Quantum Max Cut on a bipartite graph with 12 vertices and 16 edges

On 12 qubits, hᵢⱼ = (1 − SWAPᵢⱼ)/2 projects on a singlet. Bound the top eigenvalue λ of Σ hᵢⱼ over the 16 edges 1–2, 1–6, 2–3, 2–7, 3–4, 3–10, 4–5, 5–6, 5–10, 6–7, 7–8, 7–12, 8–9, 9–10, 10–11, 11–12.

Bounds are rounded outwards (lower ones down, upper ones up). Percentages come from the printed bounds, and the share of λ that the matching achieves is rounded down.

Any state's score bounds λ from below. A maximum cut, {1,3,5,7,9,11} | {2,4,6,8,10,12}, takes every edge, and scores 16/2 as a product state. Singlets on the matching 1–6, 2–3, 4–5, 7–12, 8–9, 10–11 leave 1/4 on the other edges, and score 6 + 10/4 = 8.5.

From above, a star of d edges has Σh ≤ (d+1)/2, so the positive parts of 2⟨h⟩ − 1 form a fractional matching. Its dual, yᵢ + yⱼ ≥ 1 with y = 1 on {1,3,5,7,9,11} (0 elsewhere), gives λ ≤ (16 + 6)/2 = 11.

Squares of Hermitian operators are nonnegative, and expand by h² = h and {hᵢⱼ, hᵢₖ} = (hᵢⱼ + hᵢₖ − hⱼₖ)/2. Images are under the 8 symmetries generated by (2 6)(3 5), (1 4)(2 3)(5 6)(7 10)(8 9)(11 12) and (1 4)(2 3)(5 6)(7 10)(8 11)(9 12).
  (3 − 2(h₁,₂ + h₁,₆))² = 9 − 6(h₁,₂ + h₁,₆) − 2h₂,₆, weight 57, 2 images
  (8 − 5h₁,₂ − 4h₂,₃ − 3h₂,₇)² = 64 − 37.5h₁,₂ − 32h₂,₃ − 25.5h₂,₇ − 10h₁,₃ − 7.5h₁,₇ − 6h₃,₇, weight 13, 4 images
  (5 − 2(h₂,₇ + h₆,₇ + h₇,₈ + h₇,₁₂))² = 25 − 10(h₂,₇ + h₆,₇ + h₇,₈ + h₇,₁₂) − 2(h₂,₆ + h₂,₈ + h₂,₁₂ + h₆,₈ + h₆,₁₂ + h₈,₁₂), weight 50, 2 images
  (9 − 5h₇,₈ − 7h₈,₉)² = 81 − 47.5h₇,₈ − 59.5h₈,₉ − 17.5h₇,₉, weight 7, 4 images
The weighted sum is ≥ 0, with constant 2×57×9 + 4×13×64 + 2×50×25 + 4×7×81 = 9122. Dropping non-edges, each coefficient of −h should reach 832:
  1–2, 1–6, 3–4, 4–5: 57×6 + 13×37.5 = 829.5, short by 2.5 each
  2–3, 5–6: 2×13×32 = 832
  2–7, 3–10, 5–10, 6–7: 13×25.5 + 50×10 = 831.5, short by 0.5 each
  7–8, 7–12, 9–10, 10–11: 50×10 + 7×47.5 = 832.5
  8–9, 11–12: 2×7×59.5 = 833
Since h ≤ 1, λ ≤ (9122 + 12)/832 < 10.9784.

Diagonalization certifies 10.36665 ≤ λ ≤ 10.36666. Measured from the lower end, the stars are 6.1% off and these squares 5.9%. At level k of a hierarchy, a semidefinite program finds the best sum of squares of degree-k polynomials in Paulis or swaps:
  Pauli level 1 (20 moments): λ ≤ 16.0001, 54% off
  swap level 1 (301 moments, 0.1 s): λ ≤ 10.5110, 1.4% off
  Pauli level 2 (301 moments, 0.3 s): λ ≤ 10.4110, 0.43% off
  swap level 1 plus products of two edges (856 moments, 1 s): λ ≤ 10.36696, 0.0030% off

Uncertified ⟨h⟩ at swap level 1 (in brackets, the top eigenstate), for one edge of each symmetry class: 0.72 (0.71) on 1–2, 0.61 (0.58) on 2–3, 0.59 (0.60) on 2–7, 0.60 (0.58) on 7–8, 0.83 (0.83) on 8–9.

Total spin 6 scores 0. For each lower total spin S, the top eigenvalue, and its bound from swap level 1 with ⟨hS²⟩ = S(S+1)⟨h⟩ imposed:
  S = 5, irrep [11,1], dimension 12 − 1 = 11: 3; bound 3.004
  S = 4, irrep [10,2], dimension 66 − 12 = 54: 5.674; bound 5.820
  S = 3, irrep [9,3], dimension 220 − 66 = 154: 7.502; bound 7.825
  S = 2, irrep [8,4], dimension 495 − 220 = 275: 8.875; bound 9.225
  S = 1, irrep [7,5], dimension 792 − 495 = 297: 9.839; bound 10.115
  S = 0, irrep [6,6], dimension 924 − 792 = 132: 10.367; bound 10.506
Only S = 0 has a bound reaching λ.

By the printed squares alone, the matching achieves 8.5/10.9784 ≥ 77.4% of λ.